Casimir inequalities for a spin-(3/2, 1, ½, ½) Heisenberg strip with four sites and one hexagon per cell

Each cell n ∈ ℤ has spins aₙ, bₙ, cₙ and dₙ of lengths 3/2, 1, ½ and ½ (ħ = 1), and

H = Σₙ [3 (aₙ·bₙ + cₙ·aₙ₊₁ + aₙ·aₙ₊₁) + 2 (bₙ·dₙ + dₙ·cₙ₊₁)].

Bound the ground-state energy per cell, e, in exact rationals by adding angular momenta.

Bounds and percentage ranges are rounded outwards (lower ends down, upper ends up). The gap and percentages come from the printed bounds.

Averaged over n, let x = ⟨aₙ·bₙ⟩, y = ⟨cₙ·aₙ₊₁⟩, z = ⟨aₙ·aₙ₊₁⟩, u = ⟨bₙ·dₙ⟩ and v = ⟨dₙ·cₙ₊₁⟩, so that e = 3x + 3y + 3z + 2u + 2v. A block here is two groups of spins, with one coupling inside each and one between them. The pairs in a group of total length A add up to [A(A + 1) − Σs(s + 1)]/2, and groups of lengths A ≥ B have a scalar product in [−B(A + 1), AB]. A block's lowest level is a linear inequality on the means, and a linear program combines these.

Single bonds give x ≥ −5/2, y ≥ −5/4, z ≥ −15/4, u ≥ −1 and v ≥ −3/4, so e ≥ −15/2 − 15/4 − 45/4 − 2 − 3/2 = −26.

Blocks of three spins:
- a₁·(b₁ + a₂) ≥ −3/2×(5/2 + 1), so x + z ≥ −21/4 (the last optimum had −25/4).
- b₁·(a₁ + d₁) ≥ −1×(2 + 1), so x + u ≥ −3 (was −7/2).
- c₂·(d₁ + a₃) ≥ −½×(2 + 1), so y + v ≥ −3/2 (was −2).
- a₂·(a₁ + a₃) ≥ −3/2×(3 + 1), so z ≥ −3 (was −15/4).
Then e = (x + z) + 2(x + u) + y + 2(y + v) + 2z ≥ −21/4 − 6 − 5/4 − 3 − 6 = −43/2 = −21.5. An optimal point is x = −9/4, y = −5/4, z = −3, u = −3/4, v = −1/4.

Blocks of four spins:
- a₂·(a₁ + b₂ + a₃) ≥ −3/2×(4 + 1), so x + 2z ≥ −15/2 (was −33/4).
Then e = (3/2)(x + 2z) + (3/2)(x + u) + y + 2(y + v) + (1/2)u ≥ −45/4 − 9/2 − 5/4 − 3 − 1/2 = −41/2 = −20.5. An optimal point is x = −2, y = −5/4, z = −11/4, u = −1, v = −1/4.

Blocks of up to five spins:
- a₂·(a₁ + c₁ + b₂ + a₃) ≥ −3/2×(9/2 + 1), so x + y + 2z ≥ −33/4 (was −35/4).
- d₁·(b₁ + c₂) ≥ −½×(3/2 + 1), so u + v ≥ −5/4.
Then e = (3/2)(x + y + 2z) + (3/2)(x + u) + (3/2)(y + v) + (1/2)(u + v) ≥ −99/8 − 9/2 − 9/4 − 5/8 = −79/4 = −19.75. An optimal point is x = −5/2, y = −3/4, z = −5/2, u = −1/2, v = −3/4. Such blocks of six gain nothing in x, y, z, u and v alone.

All two-group blocks of up to six among nine consecutive spins (ordered a₁, b₁, c₁, d₁, a₂, …), with 32 unknowns, stay at −79/4.

From above, take products of blocks in which two groups at full length are coupled to their least total spin. The projection theorem gives the moments, and a bond between blocks has their product. Periods of 1 and 2 cells were searched.
- Single spins, repeated every two cells: point a₁, c₁, d₁, b₂ up and b₁, a₂, c₂, d₂ down. Then x = −3/2, y = −3/4, z = −9/4, u = −1/2 and v = −1/4, so e ≤ −15.
- Pairs: nothing lower was found.
- Up to five spins: nothing lower was found.

Numerically, weighted clusters of 9 spins certify e ≥ −18.915 (0.2 s for the best cluster tried), and a matrix-product state of bond dimension 32 certifies e ≤ −18.016 (1 s). The gap between the rational bounds −79/4 and −15 is 4.75, about 26% of |e| ≈ 18.016. By the numerical bounds, the rational lower bound's own error is 17 to 37% of that gap.

The matrix-product state has x = −1.9018, y = −0.9507, z = −2.4261, u = −0.7460 and v = −0.3446 (uncertified). Its excess over −79/4, which includes its own error, is the sum of each inequality's slack times its multiplier:

inequality | slack | multiplier | product
x + y + 2z ≥ −33/4 | 0.5453 | 3/2 | 0.8180
x + u ≥ −3 | 0.3522 | 3/2 | 0.5283
y + v ≥ −3/2 | 0.2047 | 3/2 | 0.3071
u + v ≥ −5/4 | 0.1594 | 1/2 | 0.0797

These products, from the rounded means, add up to 1.7331.

With coupling J on the u and v bonds, e = 3x + 3y + 3z + Ju + Jv. The inequalities above give:

J | optimal x, y, z, u, v | e ≥
0 to 3/2 | −5/2, −5/4, −9/4, −1/2, −1/4 | −18 − (3/4)J
3/2 to 12 | −5/2, −3/4, −5/2, −1/2, −3/4 | −69/4 − (5/4)J